Sturmian bounds for He₂H₂⁵⁺ as a rectangle

Nuclei 1,2 (charge 1) are at height z = 0.8, 0.5 from the z axis, at azimuths 0° and 180°; nuclei 3,4 (charge 2) are at height z = −0.8, 0.5 from the z axis, at azimuths 0° and 180°. They are held fixed. An electron in ℝ³, at distances r₁, …, r₄ from them, has H = −½Δ − 1/r₁ − 1/r₂ − 2/r₃ − 2/r₄ in atomic units. We enclose its ground energy E.

Bounds are rounded outwards (lower ones down, upper ones up), and the ratios Mv/v up for E's lower bound and down for its upper one. Gaps and percentages of −E come from the printed bounds.

The point group C₂v makes the sites within {1,2} and {3,4} equivalent. The table gives the distances Rᵢⱼ, the potential of the other charges Zⱼ, and ⟨H⟩ (rounded up) in each nucleus's own 1s orbital. Distances, overlaps and matrices are shown rounded, but used unrounded.
site | to 1 | to 2 | to 3 | to 4 | Σ Zⱼ/Rᵢⱼ | 1s energy
1 | 0 | 1 | 1.6 | 1.89 | 3.31 | −3.33
3 | 1.6 | 1.89 | 0 | 1 | 3.15 | −5.03
Site 3 gives E ≤ −5.03, and merging all 6 units of charge gives E ≥ −18.

In the inner product of −½Δ + k²/2, k/rᵢ = Σₙ Pᵢₙ/n, where Pᵢₙ projects on the n² Sturmians of shell n about site i (hydrogen orbitals, all with exponent k). So H ≥ −k²/2 exactly when K = Σ ZᵢPᵢₙ/n is at most k (Birman–Schwinger). Past shell N, replacing 1/n by 1/(N+1) raises K and gives a lower bound on E, while replacing it by 0 gives an upper bound. As Σₙ Pᵢₙ = 1, either leaves a finite matrix.

For N = 1, K ≤ 3 + ½Σ ZᵢPᵢ₁, and that sum's nonzero eigenvalues are those of Mᵢⱼ = S(Rᵢⱼ)Zⱼ, with the overlap S(R) = (1+kR)e^(−kR). For a positive v, the top one lies between the least and greatest (Mv)ᵢ/vᵢ (Collatz–Wielandt). At k = 4.1, S(1) = 0.085, S(1.6) = 0.011 and S(1.89) = 0.0038. Here are M, with its columns summed over equivalent sites, and a v:
M | 1,2 | 3,4 | v | Mv/v
1 | 1.085 | 0.029 | 1 | 1.114
3 | 0.015 | 2.169 | 1 | 2.184
So K ≤ 3 + 2.184/2 ≤ 4.1, and E ≥ −8.405.
For the upper bound, K ≥ Σ ZᵢPᵢ₁. At k = 2.55, S(1) = 0.277, S(1.6) = 0.086 and S(1.89) = 0.047. With v = 1 on {3,4} alone the least ratio is 2.554. So K reaches 2.554 ≥ 2.55, and E ≤ −3.25125.

More shells, with k tuned, give these bounds in interval arithmetic. Only functions invariant under C₂v are needed, as the ground state is positive.
N | functions | tail 6/(N+1) | lower | upper | gap/(−E) | time
1 | 2 | 3 | −8.35 | −3.30 | 90% | 20 ms
2 | 8 | 2 | −6.40 | −4.34 | 37% | 20 ms
3 | 20 | 3/2 | −5.89 | −5.02 | 15% | 20 ms
4 | 40 | 6/5 | −5.74 | −5.36 | 6.8% | 20 ms
6 | 112 | 6/7 | −5.66 | −5.55 | 2.0% | 40 ms
8 | 240 | 2/3 | −5.639 | −5.590 | 0.87% | 0.1 s
12 | 728 | 6/13 | −5.627 | −5.608 | 0.34% | 0.8 s
16 | 1632 | 6/17 | −5.6229 | −5.6144 | 0.15% | 4.8 s
17 | 1938 | 1/3 | −5.6224 | −5.6152 | 0.13% | 6.8 s
From N = 8 to 17 the gap falls like N^−2.5. The upper bound passes site 3's −5.03 by N = 4. An uncertified Ritz calculation in 226 Gaussians gives −5.6197.

A cut only misprices the weight beyond it. Here, uncertified, are the N = 17 trial state's weights ⟨Pᵢₙ⟩ in percent, the Gaussians' ⟨1/rᵢ⟩ = −∂E/∂Zᵢ, and the same derivative of the N = 2 lower bound.
site | n=1 | 2 | 3 | 4 | 5 | 6 | n>6 | ⟨1/rᵢ⟩ | at N=2
1 | 1.2 | 7.3 | 23.4 | 33.3 | 17.0 | 5.8 | 12.0 | 0.629 | 1.01
3 | 50.1 | 29.2 | 13.8 | 2.7 | 1.5 | 0.7 | 2.0 | 1.68 | 2.15
So ⟨−½Δ⟩ ≈ −5.620 + 2×0.629 + 4×1.68 ≈ 2.4. Cutting only some sites from 12 shells to 2 drops the lower bound from −5.627 to −6.143 for {1,2} (9.2% of −E) and −5.757 for {3,4} (2.3%).

Changing the charge of {3,4}, at N = 12:
charge | E
0.5 | [−2.0742, −2.0723]
1 | [−2.8768, −2.8742]
1.5 | [−4.0746, −4.0674]
2 | [−5.627, −5.608]
2.5 | [−7.415, −7.380]
3 | [−9.402, −9.341]
E is concave in it, with slope −2⟨1/r₃⟩. So the chords from 2 to 1.5 and 2.5 prove 1.5 ≤ ⟨1/r₃⟩ ≤ 1.81.